The transverse-field Ising model on an 11-site fragment of the simple cubic lattice, at Γ = 1.5

With Pauli matrices on 11 sites, H = C − Γ Σ Xᵢ and C = Σ J ZᵢZⱼ over 14 bonds:
J = 1 on 1–3, 2–3, 2–6, 3–4, 3–5, 3–7, 4–8, 6–7, 6–9, 7–8, 7–10, 8–11, 9–10, 10–11
Bound the lowest energy E₀.

Bounds are rounded outwards (lower ones down, upper ones up), and the values g(b) are rounded down before they are summed. Errors come from the printed bounds.

C is least, −14, in 2 configurations, such as {3,6,8,10} down. So −14 − 11×1.5 = −30.5 ≤ E₀ ≤ −16.5, the energy with every X = 1. Give each site half of its bonds' energy, of size at most ½Σ|J|. Xᵢ anticommutes with that, so E₀ ≥ −2×√(1.5² + 0.5²) − 4×√(1.5² + 1²) − 3×√(1.5² + 1.5²) − √(1.5² + 2²) − √(1.5² + 2.5²) ≥ −22.153.

No off-diagonal element is positive, so E₀ ≥ min Hψ/ψ over configurations, for any ψ > 0 (Barta). Take ψ = r^(C/2) with r = 0.751. If flipping site i raises C by 2bᵢ, then Hψ/ψ = Σ g(bᵢ) with g(b) = −b/2 − 1.5×0.751ᵇ, which is at least −2.859 at b = 5, −2.478 at 4, −2.136 at 3, −1.847 at 2, −1.627 at 1, −1.5 at 0, −1.498 at −1, −1.66 at −2, −2.042 at −3, −2.716 at −4, −3.78 at −5. The worst configuration at each value of C:
C | configurations | down spins of the worst | Hψ/ψ
−14 | 2 | {3,6,8,10} | g(5) + g(4) + 3g(3) + 4g(2) + 2g(1) ≥ −22.387
−12 | 4 | {1,3,6,8,10} | g(4) + 4g(3) + 4g(2) + g(1) + g(−1) ≥ −21.535
−10 | 10 | {1,2,4,5,7,9} | g(5) + g(4) + g(3) + 3g(2) + 4g(1) + g(−2) ≥ −21.182
−8 | 48 | {3,6,8} | g(5) + 2g(3) + 3g(2) + 2g(1) + 2g(0) + g(−3) ≥ −20.968
−6 | 118 | {3,6,7,8,10} | g(3) + 4g(2) + 5g(1) + g(−4) ≥ −20.375
−4 | 220 | {6,8,10} | 3g(3) + 3g(2) + 2g(0) + 2g(−1) + g(−5) ≥ −21.725
−2 | 382 | {3,6} | g(5) + g(3) + g(2) + 2g(1) + 3g(0) + g(−2) + 2g(−3) ≥ −20.34
0 | 480 | {1…5,7,9} | g(3) + 2g(2) + 2g(1) + 2g(0) + 2g(−1) + g(−2) + g(−5) ≥ −20.52
2 | 382 | {6,10} | 2g(3) + g(2) + 3g(0) + 2g(−1) + g(−2) + g(−3) + g(−5) ≥ −21.097
4 | 220 | {3} | g(5) + 2g(1) + 2g(0) + 3g(−2) + 3g(−3) ≥ −20.219
6 | 118 | {1…8,10} | 2g(2) + g(1) + 4g(−1) + 2g(−2) + g(−4) + g(−5) ≥ −21.129
8 | 48 | {6} | g(3) + 2g(0) + 2g(−1) + 3g(−2) + 2g(−3) + g(−5) ≥ −20.976
10 | 10 | {9} | g(2) + 4g(−1) + 3g(−2) + g(−3) + g(−4) + g(−5) ≥ −21.357
12 | 4 | {1} | g(1) + g(−1) + 4g(−2) + 4g(−3) + g(−4) ≥ −20.649
14 | 2 | {} | 2g(−1) + 4g(−2) + 3g(−3) + g(−4) + g(−5) ≥ −22.258
So Barta's bound is E₀ ≥ −22.387.

The eigenvector certifies −19.73640 ≤ E₀ ≤ −19.73639. It has mean X ≈ 0.69, and weight ≈ 0.20 on the 2 minima of C. Optimized Barta and Rayleigh bounds, with sizes counted after symmetry, and errors from that upper end relative to the 3.23639 that it gains below −16.5:
  log ψ ∝ C (1 parameter): −22.360 (81%) and −19.358 (12%)
  a weight per bond (8 parameters): −22.051 (72%) and −19.383 (11%)
  + ZᵢZⱼ at distance 2 (20 parameters, 0.3 s): −20.481 (23%) and −19.654 (2.5%)
  + all ZᵢZⱼ (28 parameters, 0.2 s): −20.223 (15%) and −19.694 (1.3%)
  + any function of each bᵢ (35 parameters, 0.3 s): −19.998 (8.1%) and −19.716 (0.63%)
Minimizing ⟨H⟩ subject only to ⟨O†O⟩ ≥ 0 needs no enumeration. It gives −20.150 (13%; 91 moments) with O spanned by 1 and single Paulis, −20.150 (13%; 173 moments) with bond ZZ too and −19.797 (1.9%; 925 moments, 0.8 s) with all bond strings.

The two simple lower bounds at other fields, each retuned:
Γ | anticommutation ≥ | r | Barta ≥ | E₀ ≤
0.25 | −14.34 | 0.491 | −14.60 | −14.16
1 | −18.23 | 0.6811 | −18.53 | −16.58
3 | −36.31 | 0.853 | −36.38 | −34.24
10 | −111.07 | 0.9514 | −111.09 | −110.35